Gap of an XYZ ferromagnet at its factorizing field on the cubic lattice with a site on every edge

Spins ½ sit on the cubic lattice with a site on every edge (each corner site has 6 neighbours; each edge site has 2 neighbours). H sums a term h over the bonds: P + (3/2)Q, where P projects on |↑↑⟩ − 2|↓↓⟩ and Q on the singlet. Bound the least nonzero level Δ in the limit of large tori.

All bounds are rounded outwards (lower ones down, upper ones up). The percentage width comes from the printed bounds.

In Pauli matrices, h = 5/8 − (23/40)XX′ − (7/40)YY′ − (1/8)ZZ′ − (3/20)(Z + Z′). The two uniform products of |↑⟩ ± (√2/2)|↓⟩ have zero energy, and overlap by 1/3 per site.

Upper bounds. Call one ground state's spin 0 and the orthogonal spin 1. Then h gives 01 the energy 23/20 and 11 the energy 1/5, with amplitude −7/20 for 01 ↔ 10 and −√2/5 for 01 ↔ 11. Waves of a few flips become orthogonal to both ground states on large tori. One flip spread evenly over all sites costs 3 × 4/5 = 12/5. The normalized uniform waves of one flip on corner sites, one flip on edge sites and two on bonds have the matrix [[69/10,−7√3/10,−2√3/5], [−7√3/10,23/10,−2/5], [−2√3/5,−2/5,71/10]], whose lowest level gives Δ ≤ 1.94. The best one-flip Bloch wave found gives Δ ≤ 2.01. Bloch waves of all configurations within 1, 2 moves of one flip (10, 46 per cell, 0.03 s) give 1.94, 1.93, and 98.0% of the best one's weight is on single flips. Allowing up to 4 moves gains nothing in the first 3 digits.

Lower bounds come from H² ≥ γH. In H², products of disjoint bonds are ≥ 0, and adjacent ones obey {h,h′} ≥ −c(h + h′), with c set by the worse parity sector of three spins:
on ↓↑↑, ↑↓↑, ↑↑↓, ↓↓↓: h + h′ = [[19,−15,0,−8], [−15,30,−15,0], [0,−15,19,−8], [−8,0,−8,32]]/20, {h,h′} = [[120,−285,289,−248], [−285,450,−285,240], [289,−285,120,−248], [−248,240,−248,512]]/400, c = 169/380
Also h ≤ h² ≤ (3/2)h. So each bond is left with γ = 1 − 6 × 169/380 ≈ −1.7, which proves nothing.

Knabe's argument squares the star of bonds at each site, which counts each adjacent pair once and each h² twice. The star of 6 at corner sites has gap ≥ 0.955 and the star of 2 at edge sites has gap (69 − √1401)/40 ≥ 0.789. Then each bond is left with γ = 0.955 + 0.789 − 3/2, and Δ ≥ 0.244.
The octagons of bonds have gap ≥ 1.06. Square each instead, with weight 1/4 so that no product is overcounted, correct the count of h², and pay c for the adjacent pairs left over. Then each bond is left with γ = 1 × 1.06 − 4 × 169/380 ≈ −0.72, which proves nothing.

A semidefinite program instead splits H² − γH, sharing out its nearby products and each P and Q among clusters so that every cluster's operator is ≥ 0:
clusters added | shapes so far | unknown weights | Δ ≥ | seconds
three connected sites | 2 | 4 | fails (≈ −1.3) | 0.02
a site with its neighbours and all their mutual bonds | 3 | 7 | 0.615 | 0.1
loops of 8 sites | 4 | 15 | 1.34 | 0.7
all connected sets of 4 | 6 | 27 | 1.34 | 0.7
all connected sets of 5 | 12 | 72 | 1.64 | 0.9
Without the products of disjoint bonds, the last row would give 0.621.

So 1.64 ≤ Δ ≤ 1.93, a width of 15% of the upper bound.